The best shape of cluster for the Hubbard model on a two-dimensional net with 10-rings and four sites per cell at n = 3/4

Spin-½ electrons move on an infinite two-dimensional lattice with sites A, B, C and D in each cell. Each cell's bonds, with the far end's cell offset in brackets, are of three types:
  α: A–C, B–D
  β: A–D
  γ: B–C(1,0), B–C(0,1)
Coordination numbers are 2 for A and D, and 3 for B and C.

  H = −Σ_bonds t T_ij + Σ_sites U d_i,

with T_ij = Σ_σ (c†_iσ c_jσ + h.c.), n_i = n_i↑ + n_i↓ and d_i = n_i↑ n_i↓. Here t = 1 and U = 6. There are n = 3/4 electrons per site, or 3 per cell, and e is the ground-state energy per site.

Which of these clusters of six sites gives the highest lower bound on e? Sites are named by position, so B10 is site B of cell (1,0).
  (a) A01 B01 D01 B10 C11 C20
  (b) A00 B00 C00 D00 A01 C01
  (c) A00 B00 D00 A01 C01 D01
  (d) A01 B01 C01 D01 B10 C11
  (e) B00 A01 B01 C01 D01 C11
  (f) A01 B01 D01 C02 B10 C11
  (g) A01 B01 D01 B10 A11 C11
  (h) A00 B00 D00 A01 C01 C10
  (i) A01 B01 D01 B10 D10 C11

Bounds are rounded outwards (lower ones down, upper ones up). Gaps come from the printed numbers.

Averaging a ground state over the lattice's symmetries keeps its energy and gives equivalent terms equal means. The equivalent sites are A ~ D and B ~ C. So if a cluster operator h has the same total coefficient, for each type of term, as one cell of H − μ Σ n_i, then 4e − 3μ = ⟨h⟩, which is at least the lowest level λ of h over all sectors of particle number and Sᶻ. Each bound has its own best μ, and a cluster's means refer to a mixture of the lowest states of h with the right density. A cell has two α bonds, one β bond and two γ bonds, so with the sites numbered as listed, equal weights are:
cluster | bonds | shape | weight of a bond (α, β, γ) | of a site (A, B)
(a) | α 23, β 13, γ 25 45 46 | path | 2, 1, 2/3 | 1, 1/2
(b) | α 13 24 56, β 14, γ 26 | path | 2/3, 1, 2 | 2/3, 2/3
(c) | α 23 45, β 13 46, γ 25 | path | 1, 1/2, 2 | 1/2, 1
(d) | α 13 24, β 14, γ 26 56 | path | 1, 1, 1 | 1, 1/2
(e) | α 24 35, β 25, γ 14 36 | path | 1, 1, 1 | 1, 1/2
(f) | α 23, β 13, γ 24 26 56 | tree | 2, 1, 2/3 | 1, 1/2
(g) | α 23 56, β 13, γ 26 46 | tree | 1, 1, 1 | 2/3, 2/3
(h) | α 23 45, β 13, γ 25 26 | tree | 1, 1, 1 | 2/3, 2/3
(i) | α 23 45, β 13, γ 26 46 | path | 1, 1, 1 | 2/3, 2/3

Upper bounds come from trial states. Uncorrelated sites, filled at random so as to minimize just the on-site terms, have energy 0. A Hartree–Fock state in a tripled cell (local spins up to 0.42, hardly any net spin, densities that differ by up to 0.26 on equivalent sites) gives e ≤ −0.6222. Separate strips holding 14/15 of the bonds, in matrix-product states of bond dimension 120, give e ≤ −0.7490. A gap is the distance from a lower bound to −0.7490, relative to the energy 0.7490 gained over the uncorrelated sites.

Each bound is at its best μ. N lists the particle numbers in one optimal mixture, with uncertified probabilities.
cluster | equal weights | optimized weights | gap | N | seconds
(a) | −1.1239 | −1.0339 | 38% | 4 (0.49), 5 (0.51) | 0.5
(b) | −1.1440 | −1.0486 | 40% | 4 (0.50), 5 (0.50) | 0.5
(c) | −1.0515 | −1.0367 | 38% | 4 (0.57), 5 (0.43) | 0.2
(d) | −1.0553 | −1.0165 | 36% | 4 (0.49), 5 (0.51) | 0.5
(e) | −1.0644 | −1.0533 | 41% | 4 (0.41), 5 (0.59) | 0.3
(f) | −1.0674 | −0.9413 | 26% | 4 (0.54), 5 (0.46) | 0.5
(g) | −1.0229 | −0.9820 | 31% | 4 (0.50), 5 (0.50) | 0.3
(h) | −1.0071 | −0.9362 | 25% | 4 (0.50), 5 (0.50) | 0.4
(i) | −1.0509 | −1.0245 | 37% | 4 (0.50), 5 (0.50) | 0.4

Cluster (h) is best either way. Reweighting helps (f) most, by 0.1261.

The weights of (e), at μ = 0.62, round to
  h = −2(T_24 + T_35)/2 − T_25 − 2(T_14 + T_36)/2 + 12(d_2 + d_5)/2 + 3.94(d_1 + d_6)/2 + 8.06(d_3 + d_4)/2 − 1.24(n_2 + n_5)/2 − 0.41(n_1 + n_6)/2 − 0.83(n_3 + n_4)/2.
With 0, 1, 2, … electrons the lowest levels are about 0.00, −2.32, −4.13, −5.31, −6.074, −6.072, −5.71, −3.58, −1.41, 2.46, 6.66, 12.32, 19.04. The proved minimum gives e ≥ [−6.0742 + 0.62 × 3]/4 ≥ −1.0536. A separate certificate, not shown, has less rounded coefficients, and its own minimum over all particle numbers gives −1.0533.

The weights of (f), at μ = 0.6, round to
  h = −2 T_23 − T_13 − 0.88 T_24 − 1.01 T_26 − 0.11 T_56 + 2.66 d_1 + 9.34 d_3 + 9.32 d_2 + 0.86 d_4 + 0.23 d_5 + 1.59 d_6 − 0.18 n_1 − 1.02 n_3 − 0.9 n_2 − 0.12 n_4 − 0.18 n_6.
The levels are about 0.00, −3.39, −5.11, −5.49, −5.567, −5.564, −5.37, −5.02, −4.13, −2.10, 0.57, 8.67, 19.20. The proved minimum gives e ≥ [−5.5667 + 0.6 × 3]/4 ≥ −0.9417. A separate certificate with less rounded coefficients gives −0.9413.

For (h), at μ = 0.56, h is the sum over rows of the coefficient times the average of the operators.
operators | equal share | mean at equal shares (uncertified) | optimized coefficient, rounded
T_ij on α bonds, total −2:
  T_23 | 1/2 | 0.88 | −1.76
  T_45 | 1/2 | 1.17 | −0.24
T_ij on γ bonds, total −2:
  T_25 | 1/2 | 0.88 | −1.11
  T_26 | 1/2 | 1.01 | −0.89
d_i on A and D, total 12:
  d_1 | 1/3 | 0.03 | 2.9
  d_3 | 1/3 | 0.06 | 8.49
  d_4 | 1/3 | 0.03 | 0.61
d_i on B and C, total 12:
  d_2 | 1/3 | 0.07 | 8.59
  d_5 | 1/3 | 0.06 | 2.38
  d_6 | 1/3 | 0.02 | 1.03
n_i on A and D, total −1.12:
  n_1 | 1/3 | 0.78 | −0.16
  n_3 | 1/3 | 0.77 | −0.94
  n_4 | 1/3 | 0.78 | −0.02
n_i on B and C, total −1.12:
  n_2 | 1/3 | 0.74 | −0.75
  n_5 | 1/3 | 0.77 | −0.21
  n_6 | 1/3 | 0.65 | −0.16
The terms that leave no choice add −T_13.
The levels are about 0.00, −3.12, −4.84, −5.29, −5.425, −5.425, −5.14, −4.41, −3.29, −0.65, 2.34, 9.85, 19.52. The proved minimum gives e ≥ [−5.4250 + 0.56 × 3]/4 ≥ −0.9363. A separate certificate with less rounded coefficients gives −0.9362. Equal weights let ⟨T_45⟩ exceed ⟨T_23⟩ by 0.29, and the optimum brings both to about 0.94.

The gap 0.1872 of (h) splits among the terms of H by the difference of their uncertified means:
term | coefficient per site | mean in the bound | in the best trial state | part of the gap
T_ij on α bonds | −0.5 | 0.944 | 0.844 | 0.050
T_ij on β bonds | −0.25 | 1.057 | 0.891 | 0.042
T_ij on γ bonds | −0.5 | 0.890 | 0.622 | 0.134
d_i on A and D | 3 | 0.039 | 0.031 | −0.024
d_i on B and C | 3 | 0.043 | 0.038 | −0.015

Two shapes can share H, each adding its own λ. Pairing (h) with (a), (b), (c), (d), (e), (f), (g) or (i) gains nothing at this precision.

Result: −0.9362 ≤ e ≤ −0.7490, a gap of 25%. The lower bound comes from the separate certificate for cluster (h). The best mean-field energy found, −0.6222, is too high by 0.1268 to 0.3140.

With U tripled, the optimized bounds become (a) −0.7794, (b) −0.7896, (c) −0.7822, (d) −0.7694, (e) −0.7920, (f) −0.7279, (g) −0.7446, (h) −0.7226 and (i) −0.7704, so the lead is unchanged.